A ring of 21 squares around 1/4 of a flux quantum

A B C D E F
G ○ ○ ○ H I
J ○ K L M ·
N ○ O P Q ·
R S T · U ·

A flux f = 1/4 threads the hole ○, and the lettered unit squares are field-free, with Neumann walls. Bound the lowest eigenvalue λ₁ of the continuum magnetic Laplacian.

Bounds, including those on the difference between two levels, are rounded outwards (lower ones down, upper ones up). Gaps and that difference come from the printed bounds.

For an upper bound, let ψ have constant modulus, and let its phase change only across the strips from the hole to the outside: B, C, D, G, J, N and S of length 1; HI and LP of length 2; KLM, KOT and OPQ of length 3. They cross at right angles in K, L, O and P, and add like resistors, to Σ1/length = 9, so λ₁ ≤ (π/2)²/(21×9) ≤ 0.0131.

From below, split ψ into its means on the squares and a remainder, which costs at least π². That gives 1/λ₁ ≤ 1/a + 1/π², where a is the lowest level of the squares' graph Laplacian, with the phase π/2 on RS. Less 0.00814, that matrix has these Gaussian pivots:

square | neighbours | diagonal | pivot
A | B G | 1.99186 | 1.992
B | A C | 1.99186 | 1.490
C | B D | 1.99186 | 1.321
D | C E | 1.99186 | 1.235
E | D F H | 2.99186 | 2.182
F | E I | 1.99186 | 1.534
G | A J | 1.99186 | 1.156
H | E I M | 2.99186 | 2.383
I | F H | 1.99186 | 0.621
J | G N | 1.99186 | 1.102
K | L O | 1.99186 | 1.992
L | K M P | 2.99186 | 2.490
M | H L Q | 2.99186 | 1.669
N | J R | 1.99186 | 1.075
O | K P T | 2.99186 | 2.364
P | L O Q | 2.99186 | 1.831
Q | M P U | 2.99186 | 1.448
R | N S | 1.99186 | 1.054
S | R T | 1.99186 | 1.043
T | O S | 1.99186 | 0.326
U | Q | 0.99186 | 0.00010

All 21 are positive, so a > 0.00814 and λ₁ ≥ 0.00813. On Crouzeix–Raviart triangles of diameter h:

h | edges | Liu's bound | linear Ritz | gap/Ritz | time
1 | 144 | 0.0089 | 0.0107 | 17% | 10 ms
1/2 | 540 | 0.00933 | 0.01003 | 7.0% | 30 ms
1/4 | 2088 | 0.00952 | 0.00980 | 2.9% | 50 ms
1/8 | 8208 | 0.00960 | 0.00972 | 1.2% | 0.2 s

Given Liu's bound on a higher level, Lehmann–Goerisch with quartic elements encloses two.

f | graph bound | given | λ₁ | λ₂ | strips' bound
1/16 | 0.000517 | λ₃ ≥ 0.197 | 0.0006167 to 0.0006168 | 0.1380 to 0.1381 | π²/12096 ≤ 0.000816
1/8 | 0.00205 | λ₃ ≥ 0.212 | 0.002457 to 0.002459 | 0.1250 to 0.1251 | π²/3024 ≤ 0.00327
1/4 | 0.00813 | λ₃ ≥ 0.252 | 0.009656 to 0.009657 | 0.09623 to 0.09624 | π²/756 ≤ 0.0131
3/8 | 0.0174 | λ₃ ≥ 0.293 | 0.02059 to 0.02060 | 0.07132 to 0.07133 | π²/336 ≤ 0.0294
7/16 | 0.0222 | λ₃ ≥ 0.312 | 0.02605 to 0.02606 | 0.06229 to 0.06231 | 7π²/1728 ≤ 0.0400
1/2 | 0.0246 | λ₃ ≥ 0.322 | 0.02865 to 0.02866 | 0.05850 to 0.05852 | π²/189 ≤ 0.0523

At f = 1/2 they avoid crossing by 0.0298 to 0.0299, and the lower quartic state has these probabilities, in percent and uncertified:

 0.3  1.0  2.3  4.2  5.9  6.6
<0.1    ○    ○    ○  6.7  6.9
 0.4    ○  7.3  7.5  7.5    ·
 1.3    ○  6.7  7.4  7.9    ·
 2.5  3.9  5.5    ·  8.2    ·